Casimir bounds for Fe₁₆ as a polyhedron of 16 triangles and 6 quadrilaterals

All 16 sites are Fe³⁺ (s = 5/2). H = Σ J Sᵢ·Sⱼ over 36 bonds (model values, cm⁻¹):
J = 30 on 3–15, 4–16, 7–12, 8–9
J = 10 on the path 1–2–…–8, the path 9–10–…–16, 1–3, 1–4, 1–5, 2–6, 2–8, 3–8, 4–7, 5–7, 6–8, 9–11, 9–12, 9–15, 10–14, 10–15, 11–13, 12–16, 13–16, 14–16
Bound E₀, the lowest of its 2.8×10¹² energies, by splitting H into solvable pieces.

Bounds are rounded outwards (lower ones down, upper ones up). Gaps, the slack and its shares come from the printed numbers.

If H is a sum of pieces, E₀ is at least the sum of their lowest eigenvalues. S(A) sums the spins on the sites A, so S(A)² = Σ s(s+1) + 2Σ Sᵢ·Sⱼ. Two such spins of sizes a and b, coupled to c (written a ⊗ b → c), have S(A)·S(B) = [c(c+1) − a(a+1) − b(b+1)]/2. Images are under the 16 symmetries generated by (2 5)(3 4)(7 8)(9 12)(10 13)(15 16), (1 2)(4 8)(5 6)(9 16)(10 14)(11 13) and (1 10 6 13)(2 11 5 14)(3 9 7 16)(4 15 8 12).

Minimizing each bond, E₀ ≥ −32×10×(5/2)×(5/2 + 1) − 4×30×(5/2)×(5/2 + 1) = −3850. That would need S₃·S(1,2,4,8,15) = −5×8.75 = −43.75, below its minimum −33.75.

A star is a site with some of its neighbours. A linear program shares the couplings among stars:
  5 S₃·S(1,2,4,8,15) ≥ −5×(5/2)×(25/2 + 1) = −168.75 [8 images]
  5 S₁·S(2,3,4,5) ≥ −5×(5/2)×(10 + 1) = −137.5 [8 images]
  20 S₃·S₁₅ ≥ −20×(5/2)×(5/2 + 1) = −175; likewise S₄·S₁₆, S₇·S₁₂ and S₈·S₉
Pairs in several pieces get their full J: 2×5 = 10 on 1–2, 1–3, 3–4; 20 + 2×5 = 30 on 3–15 (and pairs equivalent by symmetry). So E₀ ≥ −8×168.75 − 8×137.5 − 4×175 = −3150. No weights do better: ⟨Sᵢ·Sⱼ⟩ = −7.5 on 1–2; −6.25 on 1–3, 3–4; −8.75 on 3–15 (and images) obeys all such inequalities at this energy. But it makes S(1,2,3)² = 26.25 + 2×(−7.5 − 2×6.25) = −13.75, below its minimum 0.75.

Adding triangles:
  5 S(1,2,3)² ≥ 5×(1/2)×(3/2) = 3.75 [8 images]
  5 S₃·S(4,15) ≥ −5×(5/2)×(5 + 1) = −75 [16 images]
  10 S₃·S₁₅ ≥ −10×(5/2)×(5/2 + 1) = −87.5; likewise S₄·S₁₆, S₇·S₁₂ and S₈·S₉
Pairs in several pieces get their full J: 2×5 = 10 on 3–4; 10 + 4×5 = 30 on 3–15 (and pairs equivalent by symmetry). Subtract the squares' s(s+1) terms, 120×8.75 = 1050. So E₀ ≥ 8×3.75 − 16×75 − 4×87.5 − 1050 = −2570. Bicliques such as S(1,3)·S(2,4) gain nothing.

S(A)², S(B)² and S(A)·S(B) commute, so mixed pieces are solvable too, bonded or not:
  7 S₃·S(1,2,4,8,15) + S(1,2,4,8,15)² is least at 5/2 ⊗ 17/2 → 6: 7×(−23.75) + 80.75 = −85.5 [8 images]
  −0.5 S₃·S(4,5,6,7,16) + 0.25 S(4,5,6,7,16)² is least at 5/2 ⊗ 5/2 → 5: −0.5×6.25 + 0.25×8.75 = −0.9375 [16 images]
  −0.5 S₃·S(4,7,10,14,16) + 0.25 S(4,7,10,14,16)² is least at 5/2 ⊗ 5/2 → 5: −0.5×6.25 + 0.25×8.75 = −0.9375 [16 images]
  −2 S(3,15)·S(1,2,5,6) + 1.25 S(3,15)² + 0.75 S(1,2,5,6)² is least at 0 ⊗ 0 → 0: −2×0 + 1.25×0 + 0.75×0 = 0 [8 images]
  −4 S(3,15)·S(4,16) + 1.75 S(3,15)² + 1.75 S(4,16)² is least at 0 ⊗ 0 → 0: −4×0 + 1.75×0 + 1.75×0 = 0 [4 images]
  S₁·S₃ ≥ −(5/2)×(5/2 + 1) = −8.75 [16 images]
  −6 S₁·S₆ ≥ −6×(5/2)×(5/2) = −37.5; likewise S₂·S₅, S₁₀·S₁₃ and S₁₁·S₁₄
Pairs in several pieces get their full J: 2 + 4×1.5 + 4×0.5 = 10 on 1–2; 7 + 2 + 1 + 4×0.5 − 2 = 10 on 1–3; 4×1.5 − 6 = 0 on 1–6; 2 + 2×0.5 − 2×0.5 − 2 = 0 on 1–7, 1–15; 4×0.5 − 2 = 0 on 1–9; 2×7 + 4×0.5 − 4×0.5 − 4 = 10 on 3–4; 2×2 − 8×0.5 = 0 on 3–7; 2×2 + 4×0.5 − 4×0.5 − 4 = 0 on 3–9; 2×7 + 2×3.5 + 2×2.5 + 8×0.5 = 30 on 3–15 (and pairs equivalent by symmetry). Subtract the squares' s(s+1) terms, 152×8.75 = 1330. So E₀ ≥ −8×85.5 − 16×0.9375 − 16×0.9375 − 16×8.75 − 4×37.5 − 1330 = −2334.

Any state's mean energy bounds E₀ from above. A collinear state with 2, 4, 5, 8, 10, 12, 13, 15 down frustrates 1–3, 2–8, 4–5, 6–7, 9–11, 10–15, 12–13, 14–16 and gives −4×187.5 − 24×62.5 + 8×62.5 = −1750. In a coupled state Sᵢ acts as gᵢS(A) (projection theorem), with g = 1 at first. Joining A to B adds the energy K times the product S(A)·S(B), where K = Σ J gᵢgⱼ over the bonds between them:
  Align S(1,6) to 5: g = 1/2.
  Align S(2,5) to 5: g = 1/2.
  Align S(3,7,16) to 15/2: g = 1/3.
  Align S(8,12,15) to 15/2: g = 1/3.
  Align S(10,13) to 5: g = 1/2.
  Align S(11,14) to 5: g = 1/2.
  S(3,7,16) with S₄, 15/2 ⊗ 5/2 → 5: product (30 − 63.75 − 8.75)/2 = −21.25, K = 2×10×(1/3) + 30×(1/3) = 50/3, energy −2125/6; g scales by (63.75 − 21.25)/30 = 17/12 and −5/12.
  S(1,6) with S(2,5), 5 ⊗ 5 → 0: product (0 − 30 − 30)/2 = −30, K = 4×10×(1/2)×(1/2) = 10, energy −300.
  S(10,13) with S(11,14), 5 ⊗ 5 → 0: product (0 − 30 − 30)/2 = −30, K = 4×10×(1/2)×(1/2) = 10, energy −300.
  S(3,4,7,16) with S₉, 5 ⊗ 5/2 → 15/2: product (63.75 − 30 − 8.75)/2 = 12.5, K = 0, energy 0; g scales by (30 + 12.5)/63.75 = 2/3 and 1/3.
  S(3,4,7,9,16) with S(8,12,15), 15/2 ⊗ 15/2 → 0: product (0 − 63.75 − 63.75)/2 = −63.75, K = 4×10×(17/54)×(1/3) + 2×30×(17/54)×(1/3) + 30×(1/3)×(1/3) + 2×10×(1/3)×(1/3) = 1300/81, energy −27625/27.
So E₀ ≤ −2125/6 − 2×300 − 27625/27 < −1977.3, with S = 0.

method | certified E₀ | relative gap to −2048.0
36 bonds | ≥ −3850.0 | 88%
+ 296 stars | ≥ −3150.0 | 54%
+ 16 triangles | ≥ −2570.0 | 25%
+ 24 bicliques | ≥ −2570.0 | 25%
72 pieces as above | ≥ −2334.0 | 14%
best mixed pieces found on pairs, ≤ 6 connected sites, stars or bicliques (0.3 s) | ≥ −2200.5 | 7.4%
SDP, ⟨O†O⟩ ≥ 0 for O linear in the spins (14 moments, <0.1 s) | ≥ −2450.1 | 20%
SDP, O quadratic (542 moments, 1 s) | ≥ −2060.3 | 0.60%
collinear | ≤ −1750.0 | 15%
coupled | ≤ −1977.3 | 3.5%
matrix-product state (80 multiplets kept, S = 0, 6 s) | ≤ −2048.0 | 0

Uncertified ⟨Sᵢ·Sⱼ⟩, averaged over images, in the matrix-product state (coupled state in brackets): −7.42 (−7.50) on 1–2, −0.20 (0.00) on 1–3, −6.19 (−6.89) on 3–4, −7.73 (−6.89) on 3–15. The last split's slack, −2048 + 2334 = 286, divides among its pieces by how far their means in that state (from unrounded correlations) exceed their minima:
piece | mean | minimum | share with images
S₁·S₃ | −0.2 | −8.75 | 48%
−4 S(3,15)·S(4,16) + 1.75 S(3,15)² + 1.75 S(4,16)² | 10.7 | 0 | 15%
7 S₃·S(1,2,4,8,15) + S(1,2,4,8,15)² | −80.5 | −85.5 | 14%
−2 S(3,15)·S(1,2,5,6) + 1.25 S(3,15)² + 0.75 S(1,2,5,6)² | 2.7 | 0 | 8%
−0.5 S₃·S(4,7,10,14,16) + 0.25 S(4,7,10,14,16)² | 0.4 | −0.9375 | 7%
−0.5 S₃·S(4,5,6,7,16) + 0.25 S(4,5,6,7,16)² | 0.3 | −0.9375 | 7%
−6 S₁·S₆ | −36.8 | −37.5 | 1%